Zero-range trimers of three nucleons of total spin and isospin 1/2

Three nucleons of total spin and isospin 1/2 are at rest in the continuum, with orbital angular momentum L = 0. Units are MeV and fm, with ħ²/2m = 20.74. The spin-singlet and spin-triplet pairs have zero-range s-wave forces, which act only while the third particle's wave number q is below Λ = 10. The scattering length is a₁ = −5, −10, −23.7, ∞, 20 or 6 for the first, with a₂ = 20. Enclose the trimers' energies E = −B.

Bounds and ranges are rounded outwards (lower ends down, upper ends up), with λ and each entry of Schur's maximum rounded up. Percentage excesses come from the printed bounds.

Counting levels. Below the dimer threshold, the number of levels under −B equals the number of eigenvalues above 1 of the Skorniakov–Ter-Martirosian kernel K(q, q′) on 0 < q < Λ (Birman–Schwinger). With k = ħ²/2m, a pair ij and its spectator l have kinetic energy κp² + νq², where κ = kᵢ + kⱼ and ν = kₗ + kᵢkⱼ/κ, and d(q) is the pair's inverse scattering amplitude. Passing a particle k from a pair κ to a pair κ′ contributes w/(π sin φ) times the Legendre function Q₀(z) = artanh(1/z), where sin φ = k/√(κκ′) and w counts the spin-weighted exchanges:
spin-singlet has κ = 41.48 and ν = 31.11, so d₁(q) = √(0.75q² + 0.02411B) − 1/a₁;
spin-triplet has κ = 41.48 and ν = 31.11, so d₂(q) = √(0.75q² + 0.02411B) − 1/a₂;
w = 1/2 and sin φ ≈ 0.5000 give K₁₁ ≈ 0.3183 Q₀[(41.48q² + 41.48q′² + B)/(41.48qq′)]/√(d₁(q) d₁(q′));
w = 3/2 and sin φ ≈ 0.5000 give K₁₂ ≈ 0.9549 Q₀[(41.48q² + 41.48q′² + B)/(41.48qq′)]/√(d₁(q) d₂(q′));
w = 1/2 and sin φ ≈ 0.5000 give K₂₂ ≈ 0.3183 Q₀[(41.48q² + 41.48q′² + B)/(41.48qq′)]/√(d₂(q) d₂(q′)).
K is symmetric. These decimals are rounded, and everything is calculated from the unrounded κ, ν and sin φ.

Scale invariance. At B = 1/a = 0 and without the cut-off, each block multiplies q^(is − 1/2) by 2w sinh(φs)/[s sin 2φ cosh(πs/2)]. At s = 0 these form the matrix [0.6046, 1.8138; 1.8138, 0.6046], whose top eigenvalue is at most λ = 2.419. It falls to 1 at s₀ ∈ [1.00623, 1.00624], so when every a is infinite there is an Efimov tower, with energy ratios tending to exp(2π/s₀) ≈ 515. Since Q₀ is positive and falls as B grows, Schur's test rules out levels below −B if d(q) ≥ λq√(ν/κ) for all q < Λ. Take a₁ = −23.7, where the threshold is at B ≈ 0.1037. The worst q is Λ, so B ≤ max of κ(λΛ√(ν/κ) + 1/a)² − νΛ², that is of 15020 and 15181.

Sharper tests. A trace of K² or K⁴ below 1 also excludes levels. For two-sided bounds, K is interpolated at n Gauss points on each of about 5 panels (more at shallower depths). Analyticity bounds the error in the Hilbert–Schmidt norm by a δ ∝ 3⁻ⁿ, and no eigenvalue moves by more. For the lowest level:
test | B ≥ | B ≤ | its excess over the best lower bound | time
Schur's test | – | 15181 | 11403% | <0.01 s
tr K² < 1 | – | 216 | 64% | 0.08 s
tr K⁴ < 1 | – | 141 | 6.8% | 0.08 s
n = 7, δ ≈ 0.078 | 53 | 202 | 53% | 0.2 s
n = 10, δ ≈ 0.0029 | 129 | 135 | 2.3% | 0.1 s
n = 14, δ ≈ 3.6×10⁻⁵ | 131.95 | 132.01 | 0.024% | 0.1 s
n = 19, δ ≈ 1.5×10⁻⁷ | 131.9788 | 131.9794 | 0.00045% | 0.2 s
At that level K's largest eigenvalues in size are about 1.000, −0.500, 0.199, −0.100 and 0.039; all but the 1 are slack in the traces. The leading eigenvector is 50% spin-singlet and 50% spin-triplet. As the depth below threshold shrinks, the three highest eigenvalues rise (uncertified; the trace runs over all, unrounded):
depth | first | second | third | tr K²
10000 | 0.0717 | 0.00052 | 4.7×10⁻⁶ | 0.006431
1000 | 0.4825 | 0.0371 | 0.00311 | 0.2927
100 | 1.063 | 0.2308 | 0.0488 | 1.482
10 | 1.483 | 0.5313 | 0.1744 | 3.144
1 | 1.753 | 0.8352 | 0.3532 | 4.900
0.01 | 2.049 | 1.259 | 0.6526 | 7.796
0.0001 | 2.144 | 1.373 | 0.7249 | 8.690

The spectrum, with n = 19 (14 for the last column) and up to five levels. Depths are measured from the threshold.
a₁ | threshold B | depths of the levels | any other is shallower than
−5 | 0.1037 | [120.7, 120.8]; [0.05350, 0.05351] | 1×10⁻⁵
−10 | 0.1037 | [127.7, 127.8]; [0.1395, 0.1396] | 1×10⁻⁵
−23.7 | 0.1037 | [131.8, 131.9]; [0.2427, 0.2428] | 1×10⁻⁵
∞ | 0.1037 | [134.9, 135.0]; [0.3601, 0.3602] | 1×10⁻⁵
20 | 0.1037 | [138.7, 138.8]; [0.5649, 0.5650] | 1×10⁻⁵
6 | 1.152 | [146.6, 146.7]; [0.4253, 0.4254] | 0.0001